Weighted clusters for the transverse-field Ising antiferromagnet on a six-coordinated trigonal net, J = (1, 1, 0.4), h = 0.8

Spins 1/2 with Pauli matrices X, Y, Z sit on an infinite six-coordinated trigonal net. Its 3D cell has three sites (A1 to A3), and A3(0,0,1) is A3 shifted by (0,0,1) cells. Each cell's nine bonds form three symmetry classes:
class 1, J₁ = 1: A1–A2, A1–A3, A2–A3(0,0,1) (making chains)
class 2, J₂ = 1: A1–A1(1,1,0), A2–A2(0,1,0), A3–A3(1,0,0) (making chains)
class 3, J₃ = 0.4: A1–A2(1,0,−1), A1–A3(0,−1,1), A2–A3(−1,−1,0) (making chains)
H = Σ J ZᵢZⱼ − h Σ Xᵢ counts each bond once, with h = 0.8. Bound the ground-state energy per site, e.

Bounds are rounded outwards (lower ones down, upper ones up). Unless stated otherwise, gaps and percentages come from the printed numbers.

Let z₁, z₂, z₃ be the means of ⟨ZZ⟩ over each class and x that of ⟨X⟩ over the sites. Then e = z₁ + z₂ + 0.4 z₃ − 0.8 x. A site's X term anticommutes with its half of its bonds, of norm 2.4. Their squares add, so e ≥ −√(0.8² + 2.4²) ≥ −2.5299.

Any state bounds e from above. These repeat a unit along the given cell vectors, perhaps with commuting or disjoint gates on top, so that interval arithmetic can evaluate them on the infinite lattice.
optimized unit | repeated by | e ≤
nine unentangled spins | (1,1,1) (1,0,−1) (0,1,−1) | −1.6179
six spins with 18 commuting gates exp(−iθSᶻSᶻ), one a bond, in local axes | (1,1,−1) (1,0,0) (0,1,1) | −1.6247
one 9-site cluster | (1,1,1) (1,0,−1) (0,1,−1) | −1.6345
one 9-site cluster joined by two 4-site gates | (1,1,1) (1,0,−1) (0,1,−1) | −1.6387

For Anderson's cluster bound, spread one cell's total couplings, 3 for z₁, 3 for z₂, 1.2 for z₃ and −2.4 for x, over the matching terms in a cluster, to make an operator W. Averaged over its symmetry copies, ⟨W⟩ = 3e in the ground state, so e ≥ λ/3 for its lowest eigenvalue λ. The weights can be tuned, and other terms added with weights that cancel over equivalent places, since neither changes that average. These are five of 38 clusters tried with tuned weights, each the best trade-off of bound and simplicity in its size range, except IV, picked as a weaker contrast:
I, A1 with two of its six neighbours and two further sites: A1, A2, A3, A2(0,1,0), A3(−1,0,0)
II, a pentagon with two of its 20 neighbours: A1, A2, A2(0,1,0), A3(−1,0,0), A3, A2(0,0,−1), A3(0,0,1)
III, a class-2 bond with six of its ten neighbours and three further sites: A1, A1(1,1,0), A3, A2(1,1,0), A2(1,0,−1), A3(1,0,1), A2, A3(1,1,0), A3(0,0,1), A2(1,1,−1), A1(0,1,0)
IV, a pentagon with six of its 20 neighbours: A1, A2, A2(0,1,0), A3(−1,0,0), A3, A1(−1,0,0), A1(0,1,0), A2(1,1,0), A3(−1,−1,0), A1(1,1,0), A1(−1,−1,0)
V, a class-2 bond with eight of its ten neighbours and three further sites: A1, A1(1,1,0), A3, A2(1,1,0), A2(1,0,−1), A3(1,0,1), A2, A3(1,1,0), A3(0,0,1), A2(1,1,−1), A1(0,1,0), A1(−1,−1,0), A1(2,2,0)

The table has certified lower bounds on e, with the number of free weights in brackets. The gap is from a row's best bound to the best trial state's energy, relative to that energy's magnitude, 1.6387.
cluster | sites | bonds by class | equal weights | tuned weights | added pair terms | added three-site terms | gap | seconds
I | 5 | 2+2+1 | −1.8488 | −1.8315 (2) | none free | none free | 12% | <0.1
II | 7 | 4+2+1 | −2.1007 | −1.8133 (4) | −1.7878 (9) | −1.7857 (23) | 9.0% | 0.3
III | 11 | 6+3+5 | −2.0835 | −1.7916 (10) | −1.7280 (41) | not run | 5.4% | 3
IV | 11 | 6+5+3 | −2.1147 | −1.8054 (10) | −1.7171 (44) | not run | 4.8% | 3
V | 13 | 6+5+5 | −2.0871 | −1.7873 (12) | −1.7057 (54) | not run | 4.1% | 25
On V, tuned weights close 67% of the gap from −2.0871 and added pair terms 18%.

Number the sites of III from 1 to 11. Each row's terms share its weight evenly.
for | terms | equal weight | mean in a ground state of that W | tuned weight
z₁ | 1–3, 2–4 | 1 | −0.945 | 0.156
z₁ | 1–7, 2–8 | 1 | −0.796 | 1.483
z₁ | 7–9, 8–10 | 1 | −0.729 | 1.361
z₂ | 1–2 | 1 | −0.977 | 1.596
z₂ | 5–10, 6–9 | 2 | −0.929 | 1.404
z₃ | 1–5, 2–6 | 0.48 | 0.526 | 1.213
z₃ | 3–4 | 0.24 | −0.913 | −0.022
z₃ | 9–11, 10–11 | 0.48 | −0.367 | 0.009
x | 1, 2 | −24/55 | 0.143 | −1.244
x | 3, 4 | −24/55 | 0.298 | 0
x | 5, 6 | −24/55 | 0.355 | −0.226
x | 7, 8 | −24/55 | 0.388 | −0.398
x | 9, 10 | −24/55 | 0.263 | −0.532
x | 11 | −12/55 | 0.780 | 0
Equal weights let z₃ be −0.913 on 3–4 but 0.526 on the equivalent 1–5. Tuning gives these two terms the weights −0.022 and 0.61, and both means become −0.350 in a mixture of the tuned W's lowest states. With these rounded weights, interval Cholesky factorization proves W ≥ −5.3746, so e ≥ −1.7916.

That optimum still tells apart operators that the lattice makes equivalent. Added terms equalize the sets (a), (b) and (c) in turn, each the best of up to four tried, using four of the 31 further free weights.
set | added terms | mean just before its turn | weight
(a) | Z₁Z₉, Z₂Z₁₀ | 0.207 | −0.69
(a) | Z₄Z₈, Z₃Z₇ | 0.593 | 0.69
(b) | Z₁Z₄, Z₂Z₃ | 0.661 | 0.212
(b) | Z₄Z₆, Z₃Z₅ | −0.023 | −0.108
(b) | Z₇Z₁₁, Z₈Z₁₁ | 0.321 | −0.104
(c) | Y₁Y₂ | 0.189 | −0.116
(c) | Y₅Y₁₀, Y₆Y₉ | 0.352 | 0.116
The 14 earlier weights are now 1.007, 1.444, 0.549, 1.623, 1.377, 1.246, −0.028, −0.018, −1.467, 0, −0.386, −0.193, −0.354, 0. With this rounding, W ≥ −5.2351, so e ≥ −1.7451, a gain of 0.0465. With unrounded weights, the three steps bring 40%, 53% and 7% of the gain. The table's −1.7280 comes from a separate certificate, with all 41 free weights tuned to seven decimals.

The best lower bound is the table's entry for V with added pair terms, whose certificate isn't printed. So −1.7057 ≤ e ≤ −1.6387, which is 0.0208 to 0.0878 below the unentangled state's −1.6179. Diagonalizing 15 sites with periods (2,2,−1) (1,0,1) (0,1,1) gives an uncertified −1.4699, which the upper bound rules out for the infinite lattice.
uncertified mean | optimum of cluster V | best trial state | difference × coefficient in e
z₁ | −0.5880 | −0.7224 | −0.1344
z₂ | −0.5535 | −0.3221 | 0.2314
z₃ | −0.5022 | −0.6920 | −0.0759
x | 0.4541 | 0.3969 | 0.0458
The last column adds up to 0.0669, which differs from cluster V's gap of 0.0670 owing to rounding.

Retuning cluster III, without added terms, at other values of h gives these bounds, beside its uncertified means:
h | e ≥ | z₁ | z₂ | z₃ | x
0.2 | −1.5459 | −0.64 | −0.81 | −0.10 | 0.31
0.4 | −1.6143 | −0.64 | −0.76 | −0.17 | 0.38
0.6 | −1.6969 | −0.61 | −0.71 | −0.29 | 0.45
1 | −1.8961 | −0.56 | −0.65 | −0.37 | 0.55
1.2 | −2.0098 | −0.53 | −0.62 | −0.38 | 0.59
1.6 | −2.2627 | −0.48 | −0.57 | −0.36 | 0.67
Used as a trial state at another h, the original ground state has energy e + (−x)(h − 0.8), which can't be below that row's bound. Since e ≤ −1.6387, h = 1.6 gives x ≤ (−2.2627 + 1.6387)/(−0.8) ≤ 0.780 and h = 0.2 gives x ≥ (−1.5459 + 1.6387)/0.6 ≥ 0.154.